OH⁸⁺ at a bond length of 1, lowest δ state: finding a lower bound with a short, complete proof

An electron moves around two fixed nuclei on the z axis: A, of charge 8, at z = −0.5, and B, of charge 1, at z = 0.5. Its distances are a from A and b from B. E is the lowest level with angular momentum 2 about the z axis. In atomic units, without the constant Coulomb energy between A and B,
  H = −∇²/2 + V, with V = −8/a − 1/b.
A large variational calculation gives a computed E, which guides the searches but is not used in the proofs. The task is to prove a lower bound without a basis set, and to find an upper bound.

The configurations are |a − b| ≤ 1 ≤ a + b. Let c = (a² + b² − 1)/(2ab), the cosine of the angle between the directions to A and B. The lowest state is unique and has no nodes beyond those that its symmetry forces, so it is χ times a function of a and b, where χ = (x + iy)². As ∇²χ = 0, ∇²(χf) = χΔf, where Δf = ∇²f + 2∇χ·∇f/χ. Then
  |∇a|² = 1, |∇b|² = 1, ∇a·∇b = c, Δa = 6/a, Δb = 6/b.

The local energy of φ = χ exp(−S) is
  W = Hφ/φ = V + ΔS/2 − |∇S|²/2.
For any state ψ of this form, integration by parts gives ⟨ψ|H − W|ψ⟩ = ∫|∇ψ − ψ∇φ/φ|²/2 ≥ 0, so E ≥ inf W (Barta's inequality). Here S must be finite inside the region. It may have cusps, but no kink across a surface, which would add a delta function to W. To be checked by hand, the proof must be short, so allow at most 20 terms in the numerator of W minus a constant, as one fraction in a and b. Limits are for ε → 0⁺. Proved bounds are rounded outwards, the window comes from the printed bounds, and its percentage is rounded up.

A beam search adds simple terms to S one at a time, within that limit, with constants sized from the variational calculation. At each step it keeps up to three forms of S, judged by their gap to the computed E and the length of the numerator, and in all it tries about 16. The steps below retrace the winning form, and show in hindsight that all but the last fall short of the final bound. Each new term is compared with others that are picked afterwards, from those that do clearly worse, or from the best few of those that are too long for the search.

Start with S = αa + βb, for which
  W = (3α − 8)/a + (3β − 1)/b − α²/2 − β²/2 − αβc.
A search over simple configurations finds a few that bound inf W from above.
  At a = ε, b = 1 + ε (at A), εW tends to C₁ = 3α − 8, which must not be negative.
  At a = 2, b = 1 (on the axis, on the side of B), W is W₁ = −α²/2 − αβ − β²/2 + 3α/2 + 3β − 5.
So inf W ≤ W₁ + C₁/2 = −α²/2 − αβ − β²/2 + 3α + 3β − 9 = −9/2 − (α + β − 3)²/2. Whatever the coefficients, that is at most −4.5.

Some candidates for a term γf, with all the coefficients optimized (computed):
  f | terms in the numerator | best γ | inf W
  (a − b)² | 15 | −0.056 | −4.269
  ab | 12 | no gain (meaning under about 1% of what is left to gain)
  b²/(3 + b) | 18 | no gain
  ln(4 − a + b) | 15 | 1.5 | −4.260
  a/(1 + b) | 21 | no gain
  (a − b)⁴ | 37 | −0.052 | −4.302
The winning form has f = ln(4 − a + b), for which Δf = −6/(a(4 − a + b)) + 6/(b(4 − a + b)) + 2(c − 1)/(4 − a + b)², so that S = αa + βb + γ ln(4 − a + b).
The optimum has α ≈ 3.01, β ≈ −0.148 and γ ≈ 1.54. To leave room to round the coefficients, aim for E ≥ −4.262. No short proof of that is found, nor of E ≥ −4.267, so settle for E ≥ −4.28.

Round the coefficients to fractions one at a time, optimizing the rest again. Repeat with larger denominators, and keep the shortest proof found. With S = 3a − 2b/15 + 23 ln(4 − a + b)/15,
  ∂S/∂a = 3 − 23/(15(4 − a + b)) = (157 − 45a + 45b)/(15(4 − a + b))
  ∂S/∂b = 23/(15(4 − a + b)) − 2/15 = (15 + 2a − 2b)/(15(4 − a + b))
  ΔS = 18/a − 4/(5b) − 46/(5a(4 − a + b)) + 46/(5b(4 − a + b)) + 46(c − 1)/(15(4 − a + b)²)
Multiply W + 4.28 by D = 450ab(4 − a + b)², which is positive, one part at a time:
  D(V + 4.28) = −7200a − 57600b + 3600a² + 56016ab − 28800b² − 450a³ − 18108a²b + 22158ab² − 3600b³ + 1926a³b − 3852a²b² + 1926ab³
  DΔS/2 = −345 + 5400a + 56520b − 285a² − 30390ab + 30675b² − 180a³ + 4410a²b − 8280ab² + 4050b³
  D|∇S|²/2 = ab(157 − 45a + 45b)² + (15 + 2a − 2b)(157 − 45a + 45b)(−1 + a² + b²) + ab(15 + 2a − 2b)²
    = −2355 + 361a − 361b + 2445a² + 24694ab + 2445b² − 361a³ − 13709a²b + 13709ab² + 361b³ − 90a⁴ + 2209a³b − 4238a²b² + 2209ab³ − 90b⁴
  N = D(W + 4.28) = 2010 − 2161a − 719b + 870a² + 932ab − 570b² − 269a³ + 11a²b + 169ab² + 89b³ + 90a⁴ − 283a³b + 386a²b² − 283ab³ + 90b⁴
Put a = v + w and b = 1 − v + w, with 0 ≤ v ≤ 1 and w ≥ 0. Then
  N = 900 − 111v − 2575w + 1083v² + 2060vw + 1925w² − 2464v³ − 412v²w − 1540vw² + 1132v⁴ + 308v²w²
Rounding each coefficient down gives N ≥ Q, where
  Q = 900 − 111v − 2580w + 1080v² + 2060vw + 1920w² − 2470v³ − 412v²w − 1540vw² + 1130v⁴ + 308v²w²
    = 165(1 − v)(2 − 3w)² + 5(3 + 2v²)(4 − 5w)² + (1 − v)²(81v + 2002v² + 24vw + 80w² + 24v²w + 12v³w)/2 + 3v(1 − v²)(339 + 4v²w)/2 + 68vw + 20w² + 25vw² + 129v⁴ + 18v²w²
In the final forms, every term is a product of squares and of factors that are nonnegative in the allowed ranges, so W ≥ −4.28 everywhere, and E ≥ −4.28.

For an upper bound, try ψ = χP exp(−S), with S = α(a + b) and P a polynomial. With the parameters optimized (computed), a constant polynomial gives −3.8397. Add up to three more terms, one at a time, for as long as each closes at least 5% of the gap to the computed E and leaves the working short.
For the first of them, 13 candidates are tried. The best, and a few of those that do clearly worse, would give:
  (a + b)²: −3.8402
  a: −3.9580
  b⁴: −4.1951
Keep b⁴.
The other 12 are tried for the next term, and are listed in the same way:
  b³: −4.2058
  b: −4.2193
  a²: −4.1962
Keep b.
The other 11 are tried for the next term, and are listed in the same way:
  (a − b)⁴: −4.2201
  b³: −4.2243
  a⁴: −4.2238
  ab: −4.2304
Keep ab.

Take S = 7(a + b)/3 and P = 1 + 10b⁴ + 24b − 8ab. By the variational principle E ≤ ⟨WP² + |∇P|²/2⟩/⟨P²⟩, where ⟨X⟩ is the mean of X with weight |χ|² exp(−2S). Here
  W = V + ΔS/2 − |∇S|²/2 = −1/a + 6/b − 49(1 + c)/9
  P² = 1 + 48b − 16ab + 576b² − 384ab² + 64a²b² + 20b⁴ + 480b⁵ − 160ab⁵ + 100b⁸
  |∇P|²/2 = 288 − 192a + 32a² + 32b² − 192bc + 64abc + 960b³ − 320ab³ − 320b⁴c + 800b⁶
Put a = 0.5(λ + μ) and b = 0.5(λ − μ). The volume element times |χ|² is proportional to (1 − μ²)²(λ² − 1)²(λ² − μ²), with μ from −1 to 1 and λ from 1 to ∞. Every integrand is then a polynomial times exp(−kλ), and the integrals Aₙ of λⁿ exp(−kλ) obey Aₙ = A₀ + nAₙ₋₁/k.
With the exact means, ⟨P²⟩ ≈ 1841.63 and ⟨WP² + |∇P|²/2⟩ ≈ −7790.07, which proves E ≤ −4.2299.

Together, −4.28 ≤ E ≤ −4.2299, a window of 0.0501. The continuum for this symmetry starts at 0, so the state is bound, and the window is at most 1.2% of its binding energy.